Ising model on the triangular bilayer, with J₁, J₁′ and J₃

The infinite triangular bilayer consists of the integer points (x, y, z) with z = 0 or 1, with metric R² = x² + xy + y² + z². Each site has a spin σ = ±1, and H = Σ J σᵢσⱼ, counting each pair once, with couplings labelled by symmetry class.

class | R² | example | pairs per site
1 | 1 | (0,0,0) to (1,0,0), Δz = 0 | 3
1′ | 1 | (0,0,0) to (0,0,1), Δz = ±1 | 1/2
3 | 3 | (0,0,0) to (1,1,0) | 3

Bound the ground-state energy per site, E₀, for (J₁, J₁′, J₃) = (2, 2, 1), (−3, 1, 3), (2, −1, 1) and (−4, −1, 4).

With spatial averages C = ⟨σᵢσⱼ⟩, the energy per site is E = 3J₁C₁ + (1/2)J₁′C₁′ + 3J₃C₃. An inequality that holds in every state of a small cluster can be averaged over all the cluster's symmetry images. That makes it a linear constraint on these moments in any configuration, periodic or not. Below, a, b, c, … are the values on a cluster's sites, in order, and brackets give the classes of their pairs. Each step adds a constraint that the last optimum violates, and minimizes E again. The steps were picked from a wider search, with the final certificate known.

For (2, 2, 1), E = 6C₁ + C₁′ + 3C₃. Term by term, E ≥ −10 at the moments (C₁, C₁′, C₃) = (−1, −1, −1).
On the equilateral triangle a (0,0,0), b (1,0,0), c (0,1,0) [all pairs in class 1], ⟨(a+b+c)²⟩ = 3 + 6C₁ ≥ 1, as the sum is odd, so L₁ = 1 + 3C₁ ≥ 0. It was −2 at the last optimum; now linear programming gives E ≥ −6 at (−1/3, −1, −1).
On the equilateral triangle a (2,0,0), b (0,1,0), c (1,2,0) [all pairs in class 3], (a+b+c)² ≥ 1 gives L₂ = 1 + 3C₃ ≥ 0. It was −2; now E ≥ −4 at (−1/3, −1, −1/3).
The certificate is E + 4 = 2L₁ + L₂ + (1 + C₁′), in which no term is negative. From above, a search of periodic cells suggests σ = −1 only where y + z ≡ 0 mod 2 (4-site cell). Per cell 8 of 12, 2 of 2 and 8 of 12 pairs are antiparallel, which matches the optimum, so E₀ = −4.
Relative to the ordering energy (a uniformly random configuration’s energy minus this one’s), 4, the gap went 150%, 50%, 0, and dropping one constraint reopens it to 100% (L₁) or 50% (L₂). For general couplings the multipliers are J₁ on L₁, J₃ on L₂ and J₁′/2 on (1 + C₁′). Varying J₃ alone, the proof holds for J₃ ≥ 0. Below 0 the structure is beaten by σ = −1 only at (0,0,0), (1,0,1), (0,1,1), with periods (1,1,0), (−1,2,0) (6-site cell), with moments (−1/3, −1, 1).

For (−3, 1, 3), E = −9C₁ + (1/2)C₁′ + 9C₃. With L₁ and L₂, E ≥ −25/2 at (1, −1, −1/3).
On (0,0,0), (1,0,0), (1,1,0) [ab, bc in class 1; ac in 3], (a−b+c)² ≥ 1 gives L₃ = 1 − 2C₁ + C₃ ≥ 0. It was −4/3; now E ≥ −13/2 at (1/3, −1, −1/3).
The certificate is E + 13/2 = (3/2)L₂ + (9/2)L₃ + (1/2)(1 + C₁′). Take σ = −1 only where y + 2z ≡ 0, 1 mod 4 (8-site cell). Per cell 8 of 24, 4 of 4 and 16 of 24 pairs are antiparallel, which matches the optimum, so E₀ = −13/2.
Relative to the ordering energy, 13/2, the gap went 92%, 0, and dropping one constraint reopens it to 46% (L₂) or 92% (L₃). The simpler choice of σ = −1 only where y + z ≡ 0 mod 2 (4-site cell) has moments (−1/3, −1, −1/3), so the certificate's nonzero term is L₃ = 4/3, and it lies (9/2)·(4/3) = 6 above the lower bound.

For (2, −1, 1), E = 6C₁ − (1/2)C₁′ + 3C₃. With L₁ to L₃, E ≥ −7/2 at (−1/3, 1, −1/3).
The certificate is E + 7/2 = 2L₁ + L₂ + (1/2)(1 − C₁′). Take σ = −1 only where y ≡ 0 mod 2 (4-site cell). Per cell 8 of 12, 0 of 2 and 8 of 12 pairs are antiparallel, which matches the optimum, so E₀ = −7/2.
Relative to the ordering energy, 7/2, dropping one constraint reopens the gap to 114% (L₁) or 57% (L₂). For general couplings the multipliers are J₁ on L₁, J₃ on L₂ and −J₁′/2 on (1 − C₁′). Varying J₃ alone, the proof holds for J₃ ≥ 0. Below 0 the structure is beaten by σ = −1 only where x − y ≡ 0 mod 3 (6-site cell), with moments (−1/3, 1, 1).

For (−4, −1, 4), E = −12C₁ − (1/2)C₁′ + 12C₃. With L₁ to L₃, E ≥ −17/2 at (1/3, 1, −1/3).
The certificate is E + 17/2 = 2L₂ + 6L₃ + (1/2)(1 − C₁′). Take σ = −1 only where y ≡ 0, 1 mod 4 (8-site cell). Per cell 8 of 24, 0 of 4 and 16 of 24 pairs are antiparallel, which matches the optimum, so E₀ = −17/2.
Relative to the ordering energy, 17/2, dropping one constraint reopens the gap to 47% (L₂) or 94% (L₃). As C₁ = 1/3 + (1/6)L₂ − (1/2)L₃, any configuration within ε of E₀ has 1/3 − (1/12)ε ≤ C₁ ≤ 1/3 + (1/12)ε.

The searches whose results were kept took 0.6 s.